Ground-state bootstrap of coupled anharmonic modes

On the whole of ℝ², with ħ = 1, H = ½(p_x² + p_y²) + V and
  V = 0.5x² + 0.5x⁴ + 0.5y² + y⁴ + 0.25x²y² + 0.5xy³.
Bound the ground energy E₀ on both sides.

Bounds, including derived ones, are rounded outwards (lower ones down, upper ones up). Widths, growth factors and percentages come from the printed numbers, and keep two significant digits.

The ground state is invariant under (x, y) → (−x, −y). The partial derivatives of V are
  V_x = 2x³ + 0.5xy² + 0.5y³ + x
  V_y = 0.5x²y + 1.5xy² + 4y³ + y
Stationarity, ⟨[H, O]⟩ = 0, gives
  O = xp_x: ⟨p_x²⟩ = 2⟨x⁴⟩ + 0.5⟨x²y²⟩ + 0.5⟨xy³⟩ + ⟨x²⟩
  O = yp_y: ⟨p_y²⟩ = 0.5⟨x²y²⟩ + 1.5⟨xy³⟩ + 4⟨y⁴⟩ + ⟨y²⟩
  O = xp_y − yp_x: −1.5⟨x³y⟩ + 1.5⟨x²y²⟩ + 3.5⟨xy³⟩ − 0.5⟨y⁴⟩ = 0
So E₀ = ⟨ε⟩, with ε = 1.5x⁴ + 0.75x²y² + 1.5xy³ + 3y⁴ + x² + y².

Every state has ⟨O†O⟩ ≥ 0, and the ground state also has ⟨O†[H, O]⟩ ≥ 0, as O cannot lower its energy. For O = ∂_x + W, with a polynomial W, these are ⟨P⟩ ≥ 0 and ⟨N⟩ ≥ 0, where
  P = xV_x + W² − W_x, N = ½V_xx − 2WV_x + 0.5|∇W|², and likewise in the other variables.

From below:
  O = ∂_x + 1.4x + 0.1y: P₁ = 2x⁴ + 0.5x²y² + 0.5xy³ + 2.96x² + 0.28xy + 0.01y² − 1.4
  O = ∂_y + 0.1x + 1.6y: P₂ = 0.5x²y² + 1.5xy³ + 4y⁴ + 0.01x² + 0.32xy + 3.56y² − 1.6
  ε − 0.5P₁ − 0.5P₂ = 0.5x⁴ + 0.25x²y² + 0.5xy³ + y⁴ − 0.485x² − 0.3xy − 0.785y² + 1.5
This equals 1.21 + vᵀGv, where the positive pivots of G's Gaussian elimination show that it is a sum of squares:
  v = (y², xy, x², 1), G = [1, 0.25, 0, −0.3925; 0.25, 0.25, 0, −0.15; 0, 0, 0.5, −0.2425; −0.3925, −0.15, −0.2425, 0.29], pivots ≈ 1.0, 0.19, 0.50, 0.0040
Hence E₀ ≥ 1.21.

From above:
  O = ∂_x + 2x: N₃ = −8x⁴ − 2x²y² − 2xy³ − x² + 0.25y² + 2.5
  O = ∂_y + 2.5y: N₄ = −2.5x²y² − 7.5xy³ − 20y⁴ + 0.25x² + 1.5xy + y² + 3.625
  −ε − 0.3N₃ − 0.2N₄ = 0.9x⁴ + 0.35x²y² + 0.6xy³ + y⁴ − 0.75x² − 0.3xy − 1.275y² − 1.475
This equals −2.02 + vᵀGv:
  v = (y², xy, x², 1), G = [1, 0.3, 0.1, −0.6375; 0.3, 0.15, 0, −0.15; 0.1, 0, 0.9, −0.375; −0.6375, −0.15, −0.375, 0.545], pivots ≈ 1.0, 0.060, 0.88, 0.014
Hence E₀ ≤ 2.02.

Give weight 1 to x and y and weight 2 to each momentum. Both conditions, for all O up to a total weight, and stationarity, for products of two such O, form a semidefinite program in the moments. Its least and greatest ⟨H⟩ bound E₀, and its duals are checked exactly. The width between the bounds is relative to the zero-point energy, E₀ − min V ≈ 1.52.

constraints | free moments | lower | upper | width | seconds
⟨V⟩ with position moments only | 8 | −0.0001 | none | — | 0.02
weight 2, without ⟨O†[H, O]⟩ ≥ 0 | 7 | 1.26 | none | — | 0.02
weight 2 (8 operators) | 7 | 1.26 | 1.94 | 0.45 | 0.05
weight 3 (16 operators) | 15 | 1.5145 | 1.539 | 0.016 | 0.07
weight 4 (30 operators) | 24 | 1.5161963 | 1.51647 | 1.8×10⁻⁴ | 0.2
weight 5 (50 operators) | 39 | 1.51620238 | 1.51620260 | 1.4×10⁻⁷ | 0.5

Trial states give E₀ ≤ 1.5193 (Hartree product) and E₀ ≤ 1.51620239 (44 oscillator states a variable). The bootstrap's upper bound passes the first at weight 4.

With constraints left out at weight 4, each bound's distance from the opposite end of the best interval, [1.51620238, 1.51620239], grows by the factor in brackets:

restriction | lower | upper
no product of two momenta | 1.516152 (×8.3) | 1.51647 (×1.0)
no O above weight 2 mixes variables | 1.51522 (×160) | 1.5201 (×15)
⟨O†O⟩ only without momenta | 1.31 (×34000) | 1.566 (×190)
⟨O†O⟩ only to weight 3 | 1.5145 (×280) | 1.5217 (×21)
no O of weight 4 acts on y | 1.5151 (×180) | 1.531 (×55)

The same constraints bound other means. The further columns are uncertified.

mean of | certified at weight 4 | a loose optimum at weight 2, without ⟨O†[H, O]⟩ ≥ 0 | Hartree product state
x² | [0.30113, 0.30140] | 0.37 | 0.30
y² | [0.25480, 0.25514] | 0.32 | 0.25
xy | [−0.01413, −0.01399] | −0.013 | 0 within 10⁻⁴
x⁴ | [0.25330, 0.25356] | 0.14 | 0.25
p_x² | [0.84024, 0.84047] | 0.68 | 0.84

The covariance of x and y is in [−0.01413, −0.01399], so they are anticorrelated. The variance of x is at least 0.301, so the dipole sum rule makes its polarizability at least 4 × 0.301² ≥ 0.362. A Gaussian with variances 0.29 and 0.25 gives E₀ ≤ 1.5329, above the best upper bound by 1.1% of the zero-point energy.